What an optimal P, Q and G certificate looks like

Example 1: hypofluorous acid with its O–F bond stretched to 3.35 Å, in 6-31G*

Hypofluorous acid (FHO, SMILES OF), with its O–F bond stretched from 1.39 to 3.35 Å. Its nuclei are fixed at these points, in Å:
O 0.223 1.649 0
F −0.12 −1.683 0
H −0.7 1.952 0
We keep 14 electrons in 28 localized RHF/6-31G* orbitals, and freeze 4 core electrons. Filled in Hartree–Fock: 1 = sp(O), 2 = pz(O), 3 = σ(O–F), 4 = σ(O–H), 5 = s(F), 6 = p(F), 7 = pz(F). Empty: 8 = σ*(O–F), 9 = σ*(O–H). Outer (empty, and beyond the valence shells): 10–18 = s, px, py, pz, dxy, dyz, dz², dxz, dx²−y² on O; 19–27 = s, px, py, pz, dxy, dyz, dz², dxz, dx²−y² on F; 28 = s on H.

H is the Hamiltonian in these orbitals, defined by its integrals rounded to doubles, and E₀ is its lowest singlet energy, in this finite basis and not the continuum. Energies are in millihartree, measured from the Hartree–Fock energy, rounded to −174.43094 hartree. Hartree–Fock means the solution that our iterations reach, which need not be the lowest. Bounds are proved, rounding errors included, and other numbers are only computed. The bounds are rounded outwards, and the windows between them come from the printed numbers. A solve can stop short of its optimum, usually by under 0.1 millihartree, so two solves of the same program can differ slightly.

A lower bound L comes from a semidefinite program that writes H − L as a sum of squares, plus terms that vanish at this electron number and spin. The P, Q and G conditions supply the squares O†O in which O is a sum of terms a_p a_q (P), of terms a†_p a†_q (Q), or of terms a†_p a_q and a constant (G).

An upper bound comes from a trial state, for which we try two or more choices of orbitals and starting point, suggested by a rough solve of a larger program that also has squares of cubic operators, and keep the most promising. Apart from the bound, we compute the state's second-order perturbation correction, from a random sample of its terms if there are too many to sum.

A selected-CI trial state of about 2 million determinants in natural orbitals gives E₀ ≤ −601.1, and second-order perturbation theory would lower its energy by 0.30. P, Q and G give E₀ ≥ −705.4, so the window between the bounds is 104.3 wide.

Each condition splits into blocks by the spin of O. Singlet P has the terms b(p,q) = (a_p↑ a_q↓ + a_q↑ a_p↓)/√2 and b(p,p) = a_p↑ a_p↓, and singlet Q has their adjoints. Singlet G has e(p,q) = (a†_p↑ a_q↑ + a†_p↓ a_q↓)/√2. For a triplet block we show one spin component, which carries the weight of all three. Every term of G has its Hartree–Fock mean subtracted. A block's weight is the sum of its squared coefficients, its rank counts its orthogonal squares that weigh over 1 millihartree, and its slack is the mean of its squares in the trial state. The slacks add up to the window, apart from rounding. A spin multiplet of squares counts once in the rank, and in full in the weight.
block | rank | weight | slack
singlet P | 178 | 26000 | 15.52
triplet P | 158 | 71000 | 14.22
singlet Q | 25 | 3200 | 11.13
triplet Q | 2 | 6.3 | 0.04
singlet G | 127 | 50000 | 39.00
triplet G | 87 | 24000 | 24.35

Let Z be a block's Gram matrix, so that its squares sum to Σ Z_AB A†B over its terms A and B. A term's weight is Z_AA. Completing the square on A splits off Z_AA O†O, with O = Σ_B (Z_AB/Z_AA) B. The bound is tight only if O nearly annihilates the ground state. If Hartree–Fock dominates that state, O is built mostly of terms that annihilate Hartree–Fock, and uses the other terms X to cancel what correlation leaves. If X is nearly orthogonal to the rest of those, its best coefficient is about −Σ_B c_B ⟨X†B⟩/⟨X†X⟩, where the c_B are the coefficients of the terms that annihilate Hartree–Fock. Below, means are in the trial state, in thousandths.

Singlet P. Here are some of its heaviest terms.
term | orbitals | weight
b(18,18) | outer dx²−y²(O) | 370
b(28,28) | outer s(H) | 360
b(14,14) | outer dxy(O) | 360
b(17,17) | outer dxz(O) | 350
b(28,9) | outer s(H) and σ*(O–H) | 340
b(13,10) | outer pz(O) and outer s(O) | 310
b(12,10) | outer py(O) and outer s(O) | 300
b(13,13) | outer pz(O) | 300

Complete the square on b(18,18). The largest term of O that doesn't annihilate Hartree–Fock is X = b(1,1), for sp(O), with ⟨X†X⟩ = 978. The largest that do are these.
term B | orbitals | coefficient | ⟨B†B⟩ | ⟨X†B⟩
b(18,18) | outer dx²−y²(O) | 1.00 | 0.35 | −14
b(14,14) | outer dxy(O) | 0.84 | 0.38 | −14
b(17,17) | outer dxz(O) | 0.32 | 0.78 | −13
b(15,15) | outer dyz(O) | 0.25 | 0.57 | −9
b(18,16) | outer dx²−y²(O) and outer dz²(O) | −0.15 | 0.12 | 2
b(12,12) | outer py(O) | 0.14 | 0.30 | −10
b(14,9) | outer dxy(O) and σ*(O–H) | 0.14 | 0.26 | −9
These suggest −(−1.00·14 − 0.84·14 − 0.32·13 − 0.25·9 − 0.15·2 − 0.14·10 − 0.14·9)/978 = 0.036 for the coefficient of X, and the certificate has 0.091.
With only the terms that annihilate Hartree–Fock, ⟨O†O⟩ would be 4.8. With all its terms it is 3.9.

Complete the square on b(28,9). The largest term of O that doesn't annihilate Hartree–Fock is X = b(4,4), for σ(O–H), with ⟨X†X⟩ = 973. The largest that do are these.
term B | orbitals | coefficient | ⟨B†B⟩ | ⟨X†B⟩
b(28,9) | outer s(H) and σ*(O–H) | 1.00 | 0.41 | −18
b(28,28) | outer s(H) | 0.51 | 0.34 | −17
b(28,4) | outer s(H) and σ(O–H) | −0.43 | 0.71 | 18
b(9,9) | σ*(O–H) | 0.42 | 7.6 | −76
b(28,10) | outer s(H) and outer s(O) | 0.29 | 0.031 | −1
b(28,11) | outer s(H) and outer px(O) | −0.29 | 0.020 | 2
b(18,9) | outer dx²−y²(O) and σ*(O–H) | 0.27 | 0.31 | −4
b(10,9) | outer s(O) and σ*(O–H) | 0.23 | 0.73 | 4
These suggest −(−1.00·18 − 0.51·17 − 0.43·18 − 0.42·76 − 0.29·1 − 0.29·2 − 0.27·4 + 0.23·4)/973 = 0.069 for the coefficient of X, and the certificate has 0.070.
With only the terms that annihilate Hartree–Fock, ⟨O†O⟩ would be 4.0. With all its terms it is 0.20.

Triplet P. Here are some of its heaviest terms.
term | orbitals | weight
a25↑ a7↑ | outer dz²(F) and pz(F) | 1400
a16↑ a2↑ | outer dz²(O) and pz(O) | 1300
a27↑ a6↑ | outer dx²−y²(F) and p(F) | 1300
a26↑ a6↑ | outer dxz(F) and p(F) | 1300
a15↑ a2↑ | outer dyz(O) and pz(O) | 1200
a22↑ a7↑ | outer pz(F) and pz(F) | 1200
a17↑ a2↑ | outer dxz(O) and pz(O) | 1200
a13↑ a2↑ | outer pz(O) and pz(O) | 960

Complete the square on a25↑ a7↑. Its largest terms are these.
term B | orbitals | coefficient | ⟨B†B⟩
a25↑ a7↑ | outer dz²(F) and pz(F) | 1.00 | 0.52
a26↑ a6↑ | outer dxz(F) and p(F) | −0.55 | 0.71
a24↑ a3↑ | outer dyz(F) and σ(O–F) | −0.45 | 0.85
a24↑ a8↑ | outer dyz(F) and σ*(O–F) | 0.33 | 0.68
a19↑ a7↑ | outer s(F) and pz(F) | −0.08 | 3.4
a22↑ a5↑ | outer pz(F) and s(F) | −0.07 | 6.1
With only the terms that annihilate Hartree–Fock, ⟨O†O⟩ would be 0.25. With all its terms it is 0.24.

Complete the square on a27↑ a6↑. Its largest terms are these.
term B | orbitals | coefficient | ⟨B†B⟩
a27↑ a6↑ | outer dx²−y²(F) and p(F) | 1.00 | 0.89
a23↑ a3↑ | outer dxy(F) and σ(O–F) | −0.68 | 0.83
a23↑ a8↑ | outer dxy(F) and σ*(O–F) | 0.50 | 0.67
a26↑ a7↑ | outer dxz(F) and pz(F) | −0.23 | 0.69
a25↑ a6↑ | outer dz²(F) and p(F) | −0.22 | 1.3
a19↑ a6↑ | outer s(F) and p(F) | −0.08 | 3.4
a20↑ a5↑ | outer px(F) and s(F) | −0.06 | 6.0
With only the terms that annihilate Hartree–Fock, ⟨O†O⟩ would be 0.34. With all its terms it is 0.32.

Singlet Q. Here are some of its heaviest terms.
term | orbitals | weight
b(5,5)† | s(F) | 410
b(6,5)† | p(F) and s(F) | 280
b(7,5)† | pz(F) and s(F) | 280
b(6,6)† | p(F) | 200
b(4,4)† | σ(O–H) | 170
b(7,6)† | pz(F) and p(F) | 150
b(1,1)† | sp(O) | 130
b(8,5)† | σ*(O–F) and s(F) | 130

Complete the square on b(5,5)†. The largest term of O that doesn't annihilate Hartree–Fock is X = b(8,8)†, for σ*(O–F), with ⟨X†X⟩ = 472. The largest that do are these.
term B | orbitals | coefficient | ⟨B†B⟩ | ⟨X†B⟩
b(5,5)† | s(F) | 1.00 | 1.3 | −1
b(7,7)† | pz(F) | 0.21 | 3.8 | −1
b(6,6)† | p(F) | 0.21 | 3.8 | −1
b(8,3)† | σ*(O–F) and σ(O–F) | −0.14 | 94.4 | −195
b(3,3)† | σ(O–F) | 0.13 | 431.4 | −439
b(19,5)† | outer s(F) and s(F) | −0.13 | 7.7 | 0
These suggest −(−1.00·1 − 0.21·1 − 0.21·1 + 0.14·195 − 0.13·439)/472 = 0.066 for the coefficient of X, and the certificate has 0.075.
With only the terms that annihilate Hartree–Fock, ⟨O†O⟩ would be 6.0. With all its terms it is 4.4.

Singlet G. Here are some of its heaviest terms.
term | orbitals | weight
e(5,19) | outer s(F) → s(F) | 850
e(7,22) | outer pz(F) → pz(F) | 850
e(6,20) | outer px(F) → p(F) | 840
e(7,25) | outer dz²(F) → pz(F) | 820
e(6,27) | outer dx²−y²(F) → p(F) | 720
e(6,23) | outer dxy(F) → p(F) | 720
e(7,24) | outer dyz(F) → pz(F) | 720
e(2,16) | outer dz²(O) → pz(O) | 690

Complete the square on e(5,19). The largest term of O that doesn't annihilate Hartree–Fock is X = e(8,3), for σ(O–F) → σ*(O–F), with ⟨X†X⟩ = 548. The largest that do are these.
term B | orbitals | coefficient | ⟨B†B⟩ | ⟨X†B⟩
e(5,19) | outer s(F) → s(F) | 1.00 | 5.0 | −1
e(7,22) | outer pz(F) → pz(F) | 0.65 | 9.6 | −2
e(6,20) | outer px(F) → p(F) | 0.64 | 9.5 | −2
e(3,21) | outer py(F) → σ(O–F) | 0.51 | 7.7 | −15
e(8,21) | outer py(F) → σ*(O–F) | −0.39 | 6.9 | −38
These suggest −(−1.00·1 − 0.65·2 − 0.64·2 − 0.51·15 + 0.39·38)/548 = −0.007 for the coefficient of X, and the certificate has 0.159.
With only the terms that annihilate Hartree–Fock, ⟨O†O⟩ would be 61.4. With all its terms it is 2.4.

Complete the square on e(6,23). The largest term of O that doesn't annihilate Hartree–Fock is X = e(8,5), for s(F) → σ*(O–F), with ⟨X†X⟩ = 522. The largest that do are these.
term B | orbitals | coefficient | ⟨B†B⟩ | ⟨X†B⟩
e(6,23) | outer dxy(F) → p(F) | 1.00 | 2.2 | 14
e(3,27) | outer dx²−y²(F) → σ(O–F) | −0.77 | 1.8 | −21
e(7,24) | outer dyz(F) → pz(F) | 0.69 | 2.3 | 14
e(8,27) | outer dx²−y²(F) → σ*(O–F) | 0.56 | 1.9 | −6
e(5,3) | σ(O–F) → s(F) | 0.40 | 5.6 | 0
e(19,21) | outer py(F) → outer s(F) | 0.37 | 5.5 | 0
e(5,8) | σ*(O–F) → s(F) | −0.30 | 5.7 | −1
e(5,21) | outer py(F) → s(F) | −0.19 | 0.29 | −4
These suggest −(1.00·14 + 0.77·21 + 0.69·14 − 0.56·6 + 0.30·1 + 0.19·4)/522 = −0.072 for the coefficient of X, and the certificate has −0.088.
With only the terms that annihilate Hartree–Fock, ⟨O†O⟩ would be 13.3. With all its terms it is 1.2.

Triplet G. Here are some of its heaviest terms.
term | orbitals | weight
a†4↓ a28↑ | outer s(H) → σ(O–H) | 780
a†2↓ a16↑ | outer dz²(O) → pz(O) | 550
a†7↓ a25↑ | outer dz²(F) → pz(F) | 510
a†2↓ a15↑ | outer dyz(O) → pz(O) | 500
a†2↓ a17↑ | outer dxz(O) → pz(O) | 450
a†5↓ a5↑ | s(F) | 440
a†6↓ a27↑ | outer dx²−y²(F) → p(F) | 430
a†1↓ a16↑ | outer dz²(O) → sp(O) | 420

Complete the square on a†4↓ a28↑. The largest term of O that doesn't annihilate Hartree–Fock is X = a†9↓ a4↑, for σ(O–H) → σ*(O–H), with ⟨X†X⟩ = 975. The largest that do are these.
term B | orbitals | coefficient | ⟨B†B⟩ | ⟨X†B⟩
a†4↓ a28↑ | outer s(H) → σ(O–H) | 1.00 | 0.57 | 13
a†4↓ a9↑ | σ*(O–H) → σ(O–H) | 0.30 | 7.9 | 76
a†4↓ a11↑ | outer px(O) → σ(O–H) | −0.20 | 0.66 | 15
a†4↓ a18↑ | outer dx²−y²(O) → σ(O–H) | 0.19 | 0.38 | 3
a†4↓ a14↑ | outer dxy(O) → σ(O–H) | −0.14 | 0.40 | −2
a†4↓ a16↑ | outer dz²(O) → σ(O–H) | −0.14 | 0.29 | −3
a†28↓ a28↑ | outer s(H) | −0.11 | 0.67 | 0
These suggest −(1.00·13 + 0.30·76 − 0.20·15 + 0.19·3 + 0.14·2 + 0.14·3)/975 = −0.035 for the coefficient of X, and the certificate has −0.039.
With only the terms that annihilate Hartree–Fock, ⟨O†O⟩ would be 1.6. With all its terms it is 0.20.

Complete the square on a†6↓ a27↑. The largest term of O that doesn't annihilate Hartree–Fock is X = a†26↓ a7↑, for pz(F) → outer dxz(F), with ⟨X†X⟩ = 989. The largest that do are these.
term B | orbitals | coefficient | ⟨B†B⟩ | ⟨X†B⟩
a†6↓ a27↑ | outer dx²−y²(F) → p(F) | 1.00 | 0.47 | 3
a†3↓ a23↑ | outer dxy(F) → σ(O–F) | 0.79 | 0.72 | 1
a†7↓ a26↑ | outer dxz(F) → pz(F) | 0.74 | 0.51 | 17
a†8↓ a23↑ | outer dxy(F) → σ*(O–F) | −0.59 | 0.68 | −1
a†5↓ a6↑ | p(F) → s(F) | 0.39 | 5.2 | 0
a†6↓ a25↑ | outer dz²(F) → p(F) | −0.28 | 0.36 | 13
a†19↓ a20↑ | outer px(F) → outer s(F) | 0.23 | 5.6 | 0
These suggest −(1.00·3 + 0.79·1 + 0.74·17 + 0.59·1 − 0.28·13)/989 = −0.013 for the coefficient of X, and the certificate has −0.027.
With only the terms that annihilate Hartree–Fock, ⟨O†O⟩ would be 2.1. With all its terms it is 1.8.

Example 2: trans-diazene with its H1–N2–N3–H4 dihedral at 130°, in 6-31G*

The definitions and methods carry over from above, with every symbol now referring to this example.

trans-diazene (H₂N₂, SMILES [H]/N=N/[H], with its heavy atoms numbered from the left), turned about its N2–N3 bond so that the dihedral H1–N2–N3–H4 is 130° (from 180°). Its nuclei are fixed at these points, in Å:
H1 0.566 −1.179 0.361
N2 −0.18 −0.59 −0.052
N3 0.18 0.59 −0.052
H4 −0.566 1.179 0.361
We keep 12 electrons in 30 localized RHF/6-31G* orbitals, and freeze 4 core electrons. Filled in Hartree–Fock: 1 = σ(H1–N2), 2 = sp(N2), 3 = σ(N2–N3), 4 = π(N2–N3), 5 = sp(N3), 6 = σ(N3–H4). Empty: 7 = σ*(H1–N2), 8 = σ*(N2–N3), 9 = π*(N2–N3), 10 = σ*(N3–H4). Outer (empty, and beyond the valence shells): 11 = s on H1; 12–20 = s, px, py, pz, dxy, dyz, dz², dxz, dx²−y² on N2; 21–29 = s, px, py, pz, dxy, dyz, dz², dxz, dx²−y² on N3; 30 = s on H4.

Energies are in millihartree, measured from the Hartree–Fock energy, rounded to −109.94544 hartree.

A selected-CI trial state of about 1 million determinants in localized orbitals gives E₀ ≤ −346.6, and second-order perturbation theory would lower its energy by 4.4. P, Q and G give E₀ ≥ −454.8, so the window between the bounds is 108.2 wide.

block | rank | weight | slack
singlet P | 305 | 39000 | 17.95
triplet P | 239 | 72000 | 13.46
singlet Q | 15 | 1400 | 5.62
triplet Q | 1 | 160 | 1.20
singlet G | 151 | 51000 | 50.40
triplet G | 91 | 24000 | 19.48

Singlet P. Here are some of its heaviest terms.
term | orbitals | weight
b(20,20) | outer dx²−y²(N2) | 400
b(16,16) | outer dxy(N2) | 390
b(17,17) | outer dyz(N2) | 350
b(27,27) | outer dz²(N3) | 340
b(28,28) | outer dxz(N3) | 320
b(11,11) | outer s(H1) | 320
b(27,25) | outer dz²(N3) and outer dxy(N3) | 310
b(29,27) | outer dx²−y²(N3) and outer dz²(N3) | 310

Complete the square on b(20,20). The largest term of O that doesn't annihilate Hartree–Fock is X = b(2,2), for sp(N2), with ⟨X†X⟩ = 973. The largest that do are these.
term B | orbitals | coefficient | ⟨B†B⟩ | ⟨X†B⟩
b(20,20) | outer dx²−y²(N2) | 1.00 | 0.50 | −16
b(16,16) | outer dxy(N2) | 0.74 | 0.44 | −15
b(17,17) | outer dyz(N2) | 0.30 | 0.32 | −8
b(19,19) | outer dxz(N2) | 0.29 | 0.49 | −16
b(20,8) | outer dx²−y²(N2) and σ*(N2–N3) | 0.16 | 0.37 | −9
b(8,8) | σ*(N2–N3) | 0.15 | 4.6 | −18
b(18,18) | outer dz²(N2) | 0.13 | 0.31 | −11
These suggest −(−1.00·16 − 0.74·15 − 0.30·8 − 0.29·16 − 0.16·9 − 0.15·18 − 0.13·11)/973 = 0.041 for the coefficient of X, and the certificate has 0.087.
With only the terms that annihilate Hartree–Fock, ⟨O†O⟩ would be 5.8. With all its terms it is 3.1.

Complete the square on b(27,27). The largest term of O that doesn't annihilate Hartree–Fock is X = b(5,5), for sp(N3), with ⟨X†X⟩ = 973. The largest that do are these.
term B | orbitals | coefficient | ⟨B†B⟩ | ⟨X†B⟩
b(27,27) | outer dz²(N3) | 1.00 | 0.31 | −11
b(26,26) | outer dyz(N3) | 0.71 | 0.32 | −8
b(28,28) | outer dxz(N3) | 0.64 | 0.49 | −16
b(25,25) | outer dxy(N3) | 0.17 | 0.44 | −15
b(29,29) | outer dx²−y²(N3) | 0.16 | 0.50 | −16
b(27,8) | outer dz²(N3) and σ*(N2–N3) | −0.16 | 0.21 | 3
b(24,24) | outer pz(N3) | 0.14 | 0.27 | −6
b(26,9) | outer dyz(N3) and π*(N2–N3) | −0.12 | 0.77 | 11
These suggest −(−1.00·11 − 0.71·8 − 0.64·16 − 0.17·15 − 0.16·16 − 0.16·3 − 0.14·6 − 0.12·11)/973 = 0.036 for the coefficient of X, and the certificate has 0.082.
With only the terms that annihilate Hartree–Fock, ⟨O†O⟩ would be 6.1. With all its terms it is 4.0.

Triplet P. Here are some of its heaviest terms.
term | orbitals | weight
a16↑ a2↑ | outer dxy(N2) and sp(N2) | 1000
a20↑ a2↑ | outer dx²−y²(N2) and sp(N2) | 990
a28↑ a5↑ | outer dxz(N3) and sp(N3) | 960
a11↑ a1↑ | outer s(H1) and σ(H1–N2) | 940
a20↑ a16↑ | outer dx²−y²(N2) and outer dxy(N2) | 920
a18↑ a2↑ | outer dz²(N2) and sp(N2) | 810
a12↑ a2↑ | outer s(N2) and sp(N2) | 780
a18↑ a17↑ | outer dz²(N2) and outer dyz(N2) | 770

Complete the square on a16↑ a2↑. Its largest terms are these.
term B | orbitals | coefficient | ⟨B†B⟩
a16↑ a2↑ | outer dxy(N2) and sp(N2) | 1.00 | 1.1
a20↑ a1↑ | outer dx²−y²(N2) and σ(H1–N2) | 0.34 | 1.3
a14↑ a2↑ | outer py(N2) and sp(N2) | 0.26 | 1.0
a20↑ a3↑ | outer dx²−y²(N2) and σ(N2–N3) | −0.23 | 1.4
a18↑ a3↑ | outer dz²(N2) and σ(N2–N3) | 0.20 | 1.6
a16↑ a3↑ | outer dxy(N2) and σ(N2–N3) | −0.14 | 1.5
a18↑ a2↑ | outer dz²(N2) and sp(N2) | −0.14 | 1.3
With only the terms that annihilate Hartree–Fock, ⟨O†O⟩ would be 0.49. With all its terms it is 0.47.

Complete the square on a20↑ a16↑. The largest term of O that doesn't annihilate Hartree–Fock is X = a2↑ a1↑, for sp(N2) and σ(H1–N2), with ⟨X†X⟩ = 964. The largest that do are these.
term B | orbitals | coefficient | ⟨B†B⟩ | ⟨X†B⟩
a20↑ a16↑ | outer dx²−y²(N2) and outer dxy(N2) | 1.00 | 0.16 | −8
a19↑ a17↑ | outer dxz(N2) and outer dyz(N2) | 0.50 | 0.052 | −4
a16↑ a8↑ | outer dxy(N2) and σ*(N2–N3) | −0.16 | 0.15 | 7
a14↑ a13↑ | outer py(N2) and outer px(N2) | −0.12 | 0.091 | 6
a20↑ a8↑ | outer dx²−y²(N2) and σ*(N2–N3) | −0.11 | 0.080 | 4
a20↑ a7↑ | outer dx²−y²(N2) and σ*(H1–N2) | −0.10 | 0.095 | 3
These suggest −(−1.00·8 − 0.50·4 − 0.16·7 − 0.12·6 − 0.11·4 − 0.10·3)/964 = 0.013 for the coefficient of X, and the certificate has 0.017.
With only the terms that annihilate Hartree–Fock, ⟨O†O⟩ would be 0.53. With all its terms it is 0.07.

Singlet Q. Here are some of its heaviest terms.
term | orbitals | weight
b(3,3)† | σ(N2–N3) | 230
b(6,6)† | σ(N3–H4) | 170
b(5,5)† | sp(N3) | 150
b(4,3)† | π(N2–N3) and σ(N2–N3) | 110
b(4,4)† | π(N2–N3) | 84
b(5,4)† | sp(N3) and π(N2–N3) | 35
b(9,4)† | π*(N2–N3) and π(N2–N3) | 18
b(6,5)† | σ(N3–H4) and sp(N3) | 18

Complete the square on b(3,3)†. The largest term of O that doesn't annihilate Hartree–Fock is X = b(8,8)†, for σ*(N2–N3), with ⟨X†X⟩ = 974. The largest that do are these.
term B | orbitals | coefficient | ⟨B†B⟩ | ⟨X†B⟩
b(3,3)† | σ(N2–N3) | 1.00 | 5.0 | −53
b(4,4)† | π(N2–N3) | 0.15 | 38.7 | −15
b(1,1)† | σ(H1–N2) | 0.08 | 10.5 | −8
b(6,6)† | σ(N3–H4) | 0.08 | 10.5 | −8
b(5,5)† | sp(N3) | 0.07 | 9.7 | −18
b(2,2)† | sp(N2) | 0.07 | 9.7 | −18
b(5,2)† | sp(N3) and sp(N2) | −0.05 | 1.1 | −3
b(8,5)† | σ*(N2–N3) and sp(N3) | −0.05 | 17.6 | 8
These suggest −(−1.00·53 − 0.15·15 − 0.08·8 − 0.08·8 − 0.07·18 − 0.07·18 + 0.05·3 − 0.05·8)/974 = 0.061 for the coefficient of X, and the certificate has 0.081.
With only the terms that annihilate Hartree–Fock, ⟨O†O⟩ would be 8.8. With all its terms it is 3.4.

Triplet Q. Here are some of its heaviest terms.
term | orbitals | weight
a†9↑ a†4↑ | π*(N2–N3) and π(N2–N3) | 96
a†8↑ a†3↑ | σ*(N2–N3) and σ(N2–N3) | 23

Complete the square on a†9↑ a†4↑. The largest term of O that doesn't annihilate Hartree–Fock is X = a†15↑ a†9↑, for outer pz(N2) and π*(N2–N3), with ⟨X†X⟩ = 940. The largest that do are these.
term B | orbitals | coefficient | ⟨B†B⟩ | ⟨X†B⟩
a†9↑ a†4↑ | π*(N2–N3) and π(N2–N3) | 1.00 | 12.2 | −18
a†8↑ a†3↑ | σ*(N2–N3) and σ(N2–N3) | 0.49 | 6.8 | 0
a†10↑ a†6↑ | σ*(N3–H4) and σ(N3–H4) | −0.30 | 7.3 | 0
a†7↑ a†1↑ | σ*(H1–N2) and σ(H1–N2) | −0.30 | 7.3 | 0
a†9↑ a†5↑ | π*(N2–N3) and sp(N3) | −0.18 | 13.0 | −1
a†9↑ a†2↑ | π*(N2–N3) and sp(N2) | −0.18 | 13.0 | −1
a†5↑ a†2↑ | sp(N3) and sp(N2) | −0.16 | 0.38 | 0
a†10↑ a†3↑ | σ*(N3–H4) and σ(N2–N3) | −0.12 | 15.3 | 0
These suggest −(−1.00·18 + 0.18·1 + 0.18·1)/940 = 0.019 for the coefficient of X, and the certificate has 0.019.
With only the terms that annihilate Hartree–Fock, ⟨O†O⟩ would be 13.2. With all its terms it is 12.5.

Singlet G. Here are some of its heaviest terms.
term | orbitals | weight
e(3,8) | σ*(N2–N3) → σ(N2–N3) | 780
e(1,7) | σ*(H1–N2) → σ(H1–N2) | 570
e(2,16) | outer dxy(N2) → sp(N2) | 560
e(5,29) | outer dx²−y²(N3) → sp(N3) | 540
e(5,28) | outer dxz(N3) → sp(N3) | 540
e(3,29) | outer dx²−y²(N3) → σ(N2–N3) | 530
e(1,11) | outer s(H1) → σ(H1–N2) | 530
e(5,21) | outer s(N3) → sp(N3) | 500

Complete the square on e(3,8). The largest term of O that doesn't annihilate Hartree–Fock is X = e(9,4), for π(N2–N3) → π*(N2–N3), with ⟨X†X⟩ = 937. The largest that do are these.
term B | orbitals | coefficient | ⟨B†B⟩ | ⟨X†B⟩
e(3,8) | σ*(N2–N3) → σ(N2–N3) | 1.00 | 14.3 | −79
e(4,9) | π*(N2–N3) → π(N2–N3) | 0.36 | 52.0 | −177
e(3,29) | outer dx²−y²(N3) → σ(N2–N3) | 0.31 | 0.92 | 0
e(3,20) | outer dx²−y²(N2) → σ(N2–N3) | −0.31 | 0.92 | 0
e(5,5) | sp(N3) | −0.26 | 28.2 | 0
e(2,2) | sp(N2) | 0.26 | 28.2 | 0
e(6,6) | σ(N3–H4) | −0.23 | 28.9 | 0
e(1,1) | σ(H1–N2) | 0.23 | 28.9 | 0
These suggest −(−1.00·79 − 0.36·177)/937 = 0.152 for the coefficient of X, and the certificate has 0.203.
With only the terms that annihilate Hartree–Fock, ⟨O†O⟩ would be 71.5. With all its terms it is 3.3.

Complete the square on e(5,21). The largest term of O that doesn't annihilate Hartree–Fock is X = e(9,4), for π(N2–N3) → π*(N2–N3), with ⟨X†X⟩ = 937. The largest that do are these.
term B | orbitals | coefficient | ⟨B†B⟩ | ⟨X†B⟩
e(5,21) | outer s(N3) → sp(N3) | 1.00 | 3.3 | −23
e(5,22) | outer px(N3) → sp(N3) | 0.66 | 5.5 | −28
e(4,24) | outer pz(N3) → π(N2–N3) | 0.40 | 4.0 | 0
e(9,24) | outer pz(N3) → π*(N2–N3) | −0.31 | 2.9 | −17
e(6,23) | outer py(N3) → σ(N3–H4) | 0.26 | 0.68 | −3
e(5,29) | outer dx²−y²(N3) → sp(N3) | −0.25 | 1.2 | 1
These suggest −(−1.00·23 − 0.66·28 + 0.31·17 − 0.26·3 − 0.25·1)/937 = 0.040 for the coefficient of X, and the certificate has 0.107.
With only the terms that annihilate Hartree–Fock, ⟨O†O⟩ would be 44.5. With all its terms it is 2.2.

Triplet G. Here are some of its heaviest terms.
term | orbitals | weight
a†6↓ a30↑ | outer s(H4) → σ(N3–H4) | 640
a†5↓ a25↑ | outer dxy(N3) → sp(N3) | 380
a†2↓ a19↑ | outer dxz(N2) → sp(N2) | 350
a†5↓ a29↑ | outer dx²−y²(N3) → sp(N3) | 330
a†4↓ a18↑ | outer dz²(N2) → π(N2–N3) | 280
a†1↓ a16↑ | outer dxy(N2) → σ(H1–N2) | 280
a†3↓ a20↑ | outer dx²−y²(N2) → σ(N2–N3) | 270
a†4↓ a17↑ | outer dyz(N2) → π(N2–N3) | 260

Complete the square on a†6↓ a30↑. The largest term of O that doesn't annihilate Hartree–Fock is X = a†10↓ a6↑, for σ(N3–H4) → σ*(N3–H4), with ⟨X†X⟩ = 976. The largest that do are these.
term B | orbitals | coefficient | ⟨B†B⟩ | ⟨X†B⟩
a†6↓ a30↑ | outer s(H4) → σ(N3–H4) | 1.00 | 0.66 | 9
a†6↓ a10↑ | σ*(N3–H4) → σ(N3–H4) | 0.35 | 8.9 | 84
a†6↓ a22↑ | outer px(N3) → σ(N3–H4) | −0.23 | 0.72 | 9
a†6↓ a21↑ | outer s(N3) → σ(N3–H4) | 0.14 | 0.42 | −3
a†6↓ a25↑ | outer dxy(N3) → σ(N3–H4) | −0.13 | 0.34 | −6
a†4↓ a30↑ | outer s(H4) → π(N2–N3) | 0.12 | 0.12 | 1
a†6↓ a28↑ | outer dxz(N3) → σ(N3–H4) | −0.12 | 0.40 | −1
These suggest −(1.00·9 + 0.35·84 − 0.23·9 − 0.14·3 + 0.13·6 + 0.12·1 + 0.12·1)/976 = −0.038 for the coefficient of X, and the certificate has −0.045.
With only the terms that annihilate Hartree–Fock, ⟨O†O⟩ would be 2.3. With all its terms it is 0.27.

Complete the square on a†4↓ a17↑. The largest term of O that doesn't annihilate Hartree–Fock is X = a†8↓ a2↑, for sp(N2) → σ*(N2–N3), with ⟨X†X⟩ = 968. The largest that do are these.
term B | orbitals | coefficient | ⟨B†B⟩ | ⟨X†B⟩
a†4↓ a17↑ | outer dyz(N2) → π(N2–N3) | 1.00 | 0.31 | 2
a†2↓ a16↑ | outer dxy(N2) → sp(N2) | −0.78 | 0.65 | −11
a†3↓ a20↑ | outer dx²−y²(N2) → σ(N2–N3) | −0.67 | 0.27 | −1
a†3↓ a18↑ | outer dz²(N2) → σ(N2–N3) | −0.48 | 0.22 | 0
a†1↓ a20↑ | outer dx²−y²(N2) → σ(H1–N2) | 0.48 | 0.35 | −1
a†1↓ a16↑ | outer dxy(N2) → σ(H1–N2) | 0.46 | 0.34 | −3
a†1↓ a18↑ | outer dz²(N2) → σ(H1–N2) | 0.39 | 0.34 | 5
a†9↓ a17↑ | outer dyz(N2) → π*(N2–N3) | 0.32 | 1.4 | 0
These suggest −(1.00·2 + 0.78·11 + 0.67·1 − 0.48·1 − 0.46·3 + 0.39·5)/968 = −0.012 for the coefficient of X, and the certificate has −0.040.
With only the terms that annihilate Hartree–Fock, ⟨O†O⟩ would be 3.9. With all its terms it is 2.2.